Raising a lower bound with batches of operators: one C–C π bond and two unpaired electrons of the triplet [CH]=CO[CH2] with its H5–C1–C2–O dihedral at 30°

The triplet C₃H₄O (SMILES [CH]=CO[CH2], with its heavy atoms numbered from the left), turned about its C1–C2 bond so that the dihedral H5–C1–C2–O is 30° (from 0°). Bond lengths in Å: C1–C2 1.31. We keep 4 electrons in 4 atom-centred combinations of ROHF/6-31G* orbitals of the triplet, and freeze the other 26. They are 1 = p(C1), 2 = p(C2), 3 = sp(C1), 4 = p(C4).

Let a_p and b_p remove an up and a down electron from orbital p, and E_pq = a_p†a_q + b_p†b_q. Then H = Σ h_pq E_pq + ½ Σ (pq|rs) (E_pq E_rs − δ_qr E_ps) is defined by these rounded integrals, with h_pq = h_qp and (pq|rs) = (qp|rs) = (rs|pq). Any others are set to zero. That can drop small repulsion integrals, apart from their mean field, which we add to h. With that and the rounding, this H is only a model of the active space. Energies are in millihartree.
h11 = −1364, h22 = −1225, h33 = −1387, h44 = −842, h12 = −154, h13 = 15, h14 = −2, h23 = −7, h24 = 43
(11|11) = 601, (11|22) = 340, (11|33) = 515, (11|44) = 153, (22|22) = 623, (22|33) = 324, (22|44) = 226, (33|33) = 576, (33|44) = 152, (44|44) = 531
(12|12) = 7, (13|13) = 36, (23|23) = 3, (24|24) = 2
(11|12) = −5, (11|13) = −2, (11|14) = 2, (22|12) = −8, (22|13) = 3, (22|14) = −4, (22|24) = −3, (33|12) = −6, (33|23) = −3, (44|12) = −7

E₀ is the lowest energy of this finite-basis H for 4 electrons with total spin 1. ⟨H⟩ is linear in the moments γ_pq = ⟨E_pq⟩ and Γ(pq|rs) = ⟨E_pq E_rs⟩ − δ_qr γ_ps, the spin-free one- and two-electron reduced density matrices (RDMs). As H is real, we can take the state to be real, with γ_pq = γ_qp and Γ(pq|rs) = Γ(rs|pq) = Γ(qp|sr). Minimizing ⟨H⟩ over all values of the moments that meet a chosen set of necessary conditions is a semidefinite program, and gives a lower bound (the variational 2-RDM method, or bootstrap).

Our operators are the excitations E_pq, the triplet excitations M_pq = √6 b_p†a_q, the singlet pairs S_pq = b_q a_p + b_p a_q, the triplet pairs T_pq = √6 a_q a_p, the hole pairs S† and T†, and c_p = √2 a_p and c†. The square roots only clear fractions. Averaging a state over all directions of its spin leaves γ and Γ unchanged, so we always do so, for trial states too. Then γ and Γ determine the averages of our operators' products.

The N-representability conditions that we impose are:
- Sum rules, two for the number of electrons and one for the total spin: Σ γ_pp = 4, Σ_r Γ(pq|rr) = 3γ_pq and Σ Γ(pq|qp) = −4.
- Box bounds: 0 ≤ γ_pp ≤ 2, 0 ≤ Γ(pp|qq) ≤ 4, and any other γ is within ±1 and Γ within ±2.
- ⟨A†A⟩ ≥ 0 for each single operator A above.
- The square O†O has ⟨O†O⟩ ≥ 0 for every real combination O of the operators in a chosen basis, so that their moment matrix ⟨A†B⟩ is positive semidefinite. It has a block for each type of operator, and the constant 1 counts as type E. Complete blocks give the P (S, T), Q (S†, T†) and G (E, M) conditions.

This H is small enough to diagonalize, so we do that first. To make a trial state, we take the main kets of the exact lowest state, and optimize and round their amplitudes. This trial state, which we don't normalize, gives an upper bound. In its kets, pq creates the singlet pair a_p†b_q† + a_q†b_p†, pp creates a_p†b_p†, and a lone p creates a_p†.
ψ = 100|12 3 4⟩ + 70|11 3 4⟩ + 59|22 3 4⟩ + 12|13 2 4⟩ − 10|22 1 3⟩ − 9|44 1 3⟩ + 8|11 2 3⟩ + 7|11 2 4⟩ − 5|22 1 4⟩ − 5|44 2 3⟩
Its energy is U ≈ −3367.009, and its correlation energy, counted from the determinant of its most occupied natural orbitals, is 27. The orbitals hold 1.06, 0.95, 1.00 and 1.00 electrons, each rounded separately. By the gap we mean U minus the lower bound, and by a gain or loss a rise or fall of the lower bound. We also solve with complete blocks beforehand, and use that bound and E₀ to judge our progress and decide when to stop.

We start from 21 operators, and add 19 by a quick search that, after each solve, takes the candidate with the highest estimated gain per operator. That gives this basis:
Block E: all but E23, E24, E32, E34, E42, E43 and E44
Block M: M11, M12, M21, M22
Block S: all but S13, S14 and S34
Block S†: all but S13†, S14† and S34†
Block T: T12, T14, T24
Block T†: T12†, T14†, T24†
Block c: all but c4
Block c†: all but c3†
The bound is then −3385.81.

For a large molecule, one solve for each operator is too slow, so here we add batches of up to 4. A candidate is an operator or small group that would give its block a negative eigenvalue at the minimizer, and its square is that of the lowest eigenvector. In each round we shortlist up to 80 candidates, by cheap estimates that use ψ. Choices are made before rounding, and ties or very near ties are broken arbitrarily. Gains, losses and computed bounds follow from the rounded gaps, so a very small gain or loss shows as zero. Moments, matrix entries, weights and other diagnostics are each rounded from unrounded values, so they can disagree in the last digits, or show as zero when small. Numbers are computed in floating point unless they are called proved. Proved bounds are rounded outwards, and the windows between them come from the printed numbers, as do percentages. By the minimizer we mean the optimal moments, taken near their analytic centre if they aren't unique.

If a square averages to −v at the minimizer, forcing it up to zero should raise the bound by about kv²/2, where k is its stiffness. A new operator often gains more than that, since it allows other squares too. One extra solve gives the stiffness of every square: 1/k = gᵀ(∇²Φ)⁻¹g, where g is the gradient of that average with respect to the independent moments, and Φ = −μ Σ log det is the interior-point solver's barrier, summed over the blocks and scalar inequalities, at the central path's point with μ = gap/200.

Candidates can overlap, if they push the minimizer the same way. With C_ij = g_iᵀ(∇²Φ)⁻¹g_j, the overlap of two is C_ij/√(C_ii C_jj), and a batch's joint estimate is the maximum of w·v − wᵀCw/2 over weights w ≥ 0. We fill batches in several ways: by violation per operator, by estimate per operator, by whatever adds most to the joint estimate per operator, and by estimate within each of the two most promising blocks, if that gives a full batch that is new. To offset the factors √6, we divide the violations in blocks M, T and T† by 3 before comparing them. We then solve again for each batch and keep the best. The gains of single candidates and pairs are shown only for comparison, and the pairs are mostly those with the lowest and highest overlaps.

The dual solution is a certificate: it writes ⟨H⟩ as the bound plus nonnegative terms, such as weighted squares. A term's slack is its value in ψ, so the slacks add up to the gap and show where the bound, or ψ, falls short. In a tight certificate, an operator's square can therefore have a large weight only if the operator nearly annihilates ψ. A certificate's split into squares isn't unique, so squares that we quote in different places can come from different splits.

Round 1. The gap is 18.80.
Slack in each block or other part of the certificate, leaving out any that rounds to zero: single operators 4.1, E 9.8, M 0.9, S 1.5, S† 0.2, T 1.7, T† 0.6.
Terms with most slack, taking at most one from each block: the square of E13 − 0.79 E33 − 0.31 E31 + 0.78 + … with weight 15 has 5.3; the square of S13† with weight 12 has 4.1.
The off-diagonal moments that lower the minimizer's energy most, relative to ψ, are Γ(13|31) = −0.98 (−0.65 in ψ; coefficient 36 in ⟨H⟩, counting every term with this moment), γ24 = −0.19 (−0.10 in ψ; coefficient 86 in ⟨H⟩), Γ(23|32) = −0.70 (−0.34 in ψ; coefficient 3 in ⟨H⟩) and γ23 = 0.11 (0.04 in ψ; coefficient −14 in ⟨H⟩).
The candidates in any of the batches:
add | lowest eigenvector of the enlarged matrix | eigenvalue −v | eigenvector's square in ψ | k | kv²/2 | gain
E23 | 0.5 E13 + 0.5 E11 − 0.4 E33 − 0.2 E23 + … | −0.0082 | 0.22 | 0.69 | <0.01 | 0.04
E24 | 0.9 E14 + 0.3 E24 + 0.1 E13 + 0.07 E33 + … | −0.15 | 0.15 | 5.0 | 0.06 | 0.83
E32 | 0.7 E31 − 0.7 E32 + 0.1 E33 − 0.03 E11 + … | −0.78 | 0.032 | 0.049 | 0.01 | 0.00
E42 | 0.9 E41 − 0.4 E42 − 0.1 E31 + 0.07 E11 + … | −0.15 | 0.16 | 5.8 | 0.07 | 0.57
M14 | 0.7 M12 − 0.6 M11 − 0.3 M22 + 0.2 M14 + … | −0.034 | 0.032 | 330 | 0.19 | 0.76
M33 | 0.6 M12 − 0.4 M11 + 0.4 M21 + 0.4 M33 + … | −0.71 | 0.52 | 0.017 | <0.01 | 6.75
M41 | 0.8 M11 + 0.5 M21 − 0.3 M12 − 0.1 M41 + … | −0.018 | 0.034 | 420 | 0.07 | 0.46
M44 | 0.6 M12 − 0.5 M21 + 0.5 M22 + 0.3 M44 + … | −0.21 | 0.19 | 65 | 1.4 | 1.85
S13 | 0.7 S13 − 0.7 S23 + 0.2 S33 + 0.03 S22 + … | −0.80 | 0.030 | 0.050 | 0.02 | 0.07
S14 | 0.8 S14 − 0.4 S24 − 0.4 S22 + 0.2 S11 + … | −0.20 | 0.14 | 0.034 | <0.01 | 0.60
Some pairs of them:
one | other | overlap | gain from both
E32 | M33 | 1.00 | 9.90
E32 | S13 | 1.00 | 0.39
M14 | M41 | −0.29 | 1.55
M14 | S13 | 0.00 | 0.77
The batches:
filled by | candidates | sum of estimates | joint estimate | gain
most violated | S13; E32; M33; S14 | 0.03 | 0.02 | 11.21
highest estimates | M44; M14; M41; E42 | 1.73 | 1.9 | 2.41
best joint estimate | M44; M14; M41; S13 | 1.68 | 1.9 | 2.42
block M only | M44; M14; M41; M33 | 1.66 | 1.9 | 8.71
block E only | E42; E24; E32; E23 | 0.14 | 0.08 | 12.79
We keep E23, E24, E32 and E42. The operator E23 + 1.1 E13 puts an electron into the bonding combination of p(C2) and p(C1), φ2 + 1.1φ1 (where φ_p is orbital p), which already holds 1.92 electrons. So its square averages to only 0.091 in ψ, against 0.66 for E23 alone. The new certificate has E23 in the square of E13 + 0.52 E23 + 0.47 E31 + 0.46 + …, with weight 28.

Round 2. The gap is 6.01.
Slack by part: single operators 0.1, E 4.0, M 1.0, S 0.1, S† 0.2, T 0.4, T† 0.2.
Terms with most slack: the square of E13 + 0.83 E31 + 0.54 E23 − 0.53 E32 + … with weight 22 has 2.0; the square of M12 − 0.87 M21 − 0.67 M11 + 0.55 M22 with weight 19 has 1.0.
Off the diagonal, the energy is lowered most by Γ(13|31) = −0.75 (−0.65 in ψ; coefficient 36 in ⟨H⟩), γ24 = −0.120 (−0.104 in ψ; coefficient 86 in ⟨H⟩) and γ23 = 0.08 (0.04 in ψ; coefficient −14 in ⟨H⟩).
The candidates in any of the batches:
add | eigenvector | −v | in ψ | k | kv²/2 | gain
E34 | 0.7 E34 + 0.4 E22 − 0.4 E31 + 0.3 E32 + … | −0.10 | 0.015 | 0.023 | <0.01 | 0.02
E43 | 0.7 E43 + 0.4 E22 + 0.4 E41 − 0.4 E42 + … | −0.11 | 0.017 | 0.023 | <0.01 | 0.01
M23 | 0.7 M22 − 0.6 M21 + 0.4 M12 − 0.1 M23 + … | −0.018 | 0.037 | 610 | 0.10 | 0.17
M24 | 0.7 M11 − 0.5 M12 + 0.5 M22 + 0.1 M24 + … | −0.011 | 0.035 | 700 | 0.04 | 0.07
M33 | 0.6 M12 − 0.6 M21 + 0.5 M22 + 0.1 M33 + … | −0.051 | 0.017 | 1300 | 1.7 | 1.88
M41 | 0.7 M11 + 0.7 M21 + 0.3 M22 − 0.1 M41 + … | −0.016 | 0.026 | 830 | 0.11 | 0.17
M44 | 0.6 M11 − 0.6 M12 + 0.5 M21 − 0.06 M44 + … | −0.011 | 0.029 | 3000 | 0.18 | 0.26
S13† | 0.7 S13† + 0.5 S22† + 0.3 S23† − 0.2 S11† + … | −0.053 | 0.022 | 0.17 | <0.01 | 0.32
S34† | 0.7 S34† − 0.5 S33† − 0.5 S44† + 0.08 S24† + … | −0.095 | 0.0088 | 0.012 | <0.01 | 0.00
Some pairs of them:
one | other | overlap | gain from both
M23 | M24 | 0.37 | 0.39
M33 | M44 | −0.63 | 2.57
M41 | M44 | 0.20 | 0.47
M44 | S34† | 0.00 | 0.26
The batches:
filled by | candidates | sum of estimates | joint estimate | gain
most violated | E43; E34; S34†; S13† | 0.00 | <0.01 | 0.47
highest estimates | M33; M44; M41; M23 | 2.09 | 4.4 | 2.71
best joint estimate | M33; M44; M24; M41 | 2.03 | 5.0 | 2.89
We keep M24, M33, M41 and M44.

Round 3. The gap is 3.12.
Off the diagonal, the energy is lowered most by γ24 = −0.126 (−0.104 in ψ; coefficient 86 in ⟨H⟩), Γ(13|31) = −0.69 (−0.65 in ψ; coefficient 36 in ⟨H⟩) and γ13 = −0.060 (−0.031 in ψ; coefficient 30 in ⟨H⟩).
The candidates in any of the batches:
add | eigenvector | −v | in ψ | k | kv²/2 | gain
E34 | 0.7 E34 + 0.6 E31 − 0.3 E32 + 0.2 E33 + … | −0.70 | 0.046 | 0.075 | 0.02 | 0.49
E43 | 0.8 E43 + 0.5 E13 + 0.2 E22 − 0.2 E21 + … | −0.57 | 0.11 | 0.068 | 0.01 | 0.53
M13 | 0.7 M22 + 0.5 M11 − 0.4 M21 + 0.1 M13 + … | −0.016 | 0.042 | 1.8 | <0.01 | 0.01
M14 | 0.6 M21 − 0.5 M22 + 0.4 M14 − 0.2 M33 + … | −0.026 | 0.21 | 7.2 | <0.01 | 0.07
M23 | 0.7 M21 − 0.7 M22 − 0.1 M12 + 0.1 M23 + … | −0.016 | 0.027 | 80 | 0.01 | 0.12
M42 | 0.6 M41 − 0.6 M42 − 0.4 M33 − 0.1 M24 + … | −0.39 | 0.49 | 2.4 | 0.18 | 0.26
S34 | 0.7 S34 + 0.5 S33 + 0.5 S44 − 0.2 S23 + … | −0.34 | 0.046 | 0.0066 | <0.01 | 0.10
S34† | 0.7 S34† − 0.5 S33† − 0.4 S44† − 0.3 S23† + … | −0.37 | 0.025 | 0.0071 | <0.01 | 0.17
Some pairs of them:
one | other | overlap | gain from both
E34 | E43 | 0.20 | 0.58
E34 | S34 | 0.42 | 0.52
E43 | M13 | 0.70 | 0.57
S34 | S34† | −0.97 | 0.23
The batches:
filled by | candidates | sum of estimates | joint estimate | gain
most violated | E34; E43; S34†; S34 | 0.03 | 0.10 | 0.62
highest estimates | M42; E34; E43; M23 | 0.22 | 0.21 | 0.77
best joint estimate | M42; E34; S34†; S34 | 0.20 | 0.25 | 0.57
block M only | M42; M23; M14; M13 | 0.19 | 0.19 | 0.39
We keep E34, E43, M23 and M42.

Round 4. The gap is 2.354.
Terms with most slack: the square of E31 + 0.98 E13 − 0.8 E11 + 1.7 + … with weight 10 has 0.9; the square of M21 − 0.83 M12 + 0.76 M11 − 0.48 M22 + … with weight 34 has 0.6.
The candidates in any of the batches:
add | eigenvector | −v | in ψ | k | kv²/2 | gain
M14 | 0.8 M12 − 0.5 M11 − 0.2 M21 + 0.1 M14 + … | −0.0037 | 0.0087 | 2200 | 0.015 | 0.054
M32 | 0.7 M12 − 0.5 M11 − 0.4 M21 − 0.06 M32 + … | −0.0044 | 0.012 | 3200 | 0.031 | 0.079
S13 | 0.5 S13 + 0.5 S44 + 0.5 S11 − 0.4 S23 + … | −0.031 | 0.010 | 71 | 0.034 | 0.128
S14 | 0.7 S22 − 0.5 S11 − 0.5 S44 + 0.2 S14 + … | −0.0039 | 0.0022 | 4700 | 0.036 | 0.083
S34 | 0.7 S34 − 0.5 S11 + 0.5 S12 − 0.2 S33 + … | −0.021 | 0.0036 | 29 | 0.006 | 0.022
S13† | 0.6 S13† − 0.5 S11† + 0.4 S23† − 0.4 S12† + … | −0.031 | 0.017 | 190 | 0.091 | 0.204
S34† | 0.7 S34† + 0.5 S22† + 0.4 S12† + 0.1 S11† + … | −0.016 | 0.0040 | 13 | 0.002 | 0.013
Some pairs of them:
one | other | overlap | gain from both
M14 | S14 | −0.54 | 0.216
M14 | S34 | −0.14 | 0.077
M32 | S13† | 0.29 | 0.242
S13 | S13† | 0.74 | 0.244
The batches:
filled by | candidates | sum of estimates | joint estimate | gain
most violated | S13†; S13; S34; S34† | 0.133 | 0.11 | 0.275
highest estimates | S13†; S14; S13; M32 | 0.192 | 0.17 | 0.405
best joint estimate | S13†; S14; M14; M32 | 0.173 | 0.23 | 0.578
We keep M14, M32, S14 and S13†. The operator M14 + 0.9 M24 puts an electron into the bonding combination of p(C1) and p(C2), φ1 + 0.9φ2, which already holds 1.92 electrons. So its square averages to only 0.24 in ψ, against 1.5 for M14 alone. The new certificate has M14 in the square of M12 − 0.86 M21 − 0.8 M11 + 0.07 M14 + 0.024 M24 + …, with weight 38, and its cross terms with M14 supply 16 of the coefficient 86 of γ24 in ⟨H⟩.

With 16 operators added, the bound is −3368.785 and the gap is 1.776. We stop here, because little is left to gain in this way.

Gains from completing one block: E → 0.000; M → 0.025; S → 0.048; S† → 0.070; T → 0.000; T† → 0.000.
Completing every block, which gives all of P, Q and G, would leave a gap of 1.646. Adding the T1 and T2 conditions as well, ⟨O†O + OO†⟩ ≥ 0 for every cubic O, would leave 0.148.

The sum-of-squares certificate for the conditions that we chose, rounded to rational numbers and verified in exact arithmetic, proves E₀ ≥ −3368.785. These are some of its main squares:
weight | operator | slack
313 | E11 + 0.87 E33 + 0.66 E22 − 2.54 + … | 0.03
40 | E22 − 0.8 E33 + 0.35 E12 − 0.31 E21 + … | 0.08
40 | S22 − 0.82 S11 − 0.18 S44 − 0.12 S23 + … | 0.07
38 | M12 − 0.86 M21 − 0.8 M11 + 0.45 M22 + … | 0.55
13 | S22† − 0.81 S11† + 0.71 S44† − 0.32 S24† + … | 0.01
8.8 | E31 − 0.79 E32 + 0.34 E43 + 0.11 E13 + … | 0.42
The sum E11 + E22 counts the electrons in p(C1) and p(C2) together, and that number fluctuates much less than its parts: its variance is 0.013 in ψ, against 0.32 for E11 alone.
The operator E22 − 0.9 E21 takes an electron from the antibonding combination of p(C2) and p(C1), φ2 − 0.9φ1, which holds only 0.08 electrons. So its square averages to only 0.19 in ψ, against 1.2 for E22 alone.
To see why S22 and S11 go together, note that S22|22 3 4⟩ = S11|11 3 4⟩. These kets have amplitudes 59 and 70 in ψ, so they cancel in S22 − 0.84 S11. Its square averages to 0.031 in ψ, against 0.54 for S22 alone.

With the trial state, we have proved −3368.785 ≤ E₀ ≤ −3367.008, a window of 1.777, or 6.6% of ψ's correlation energy. Our earlier diagonalization gave E₀ ≈ −3367.157, so the lower bound is off by 1.628 and the upper by 0.149.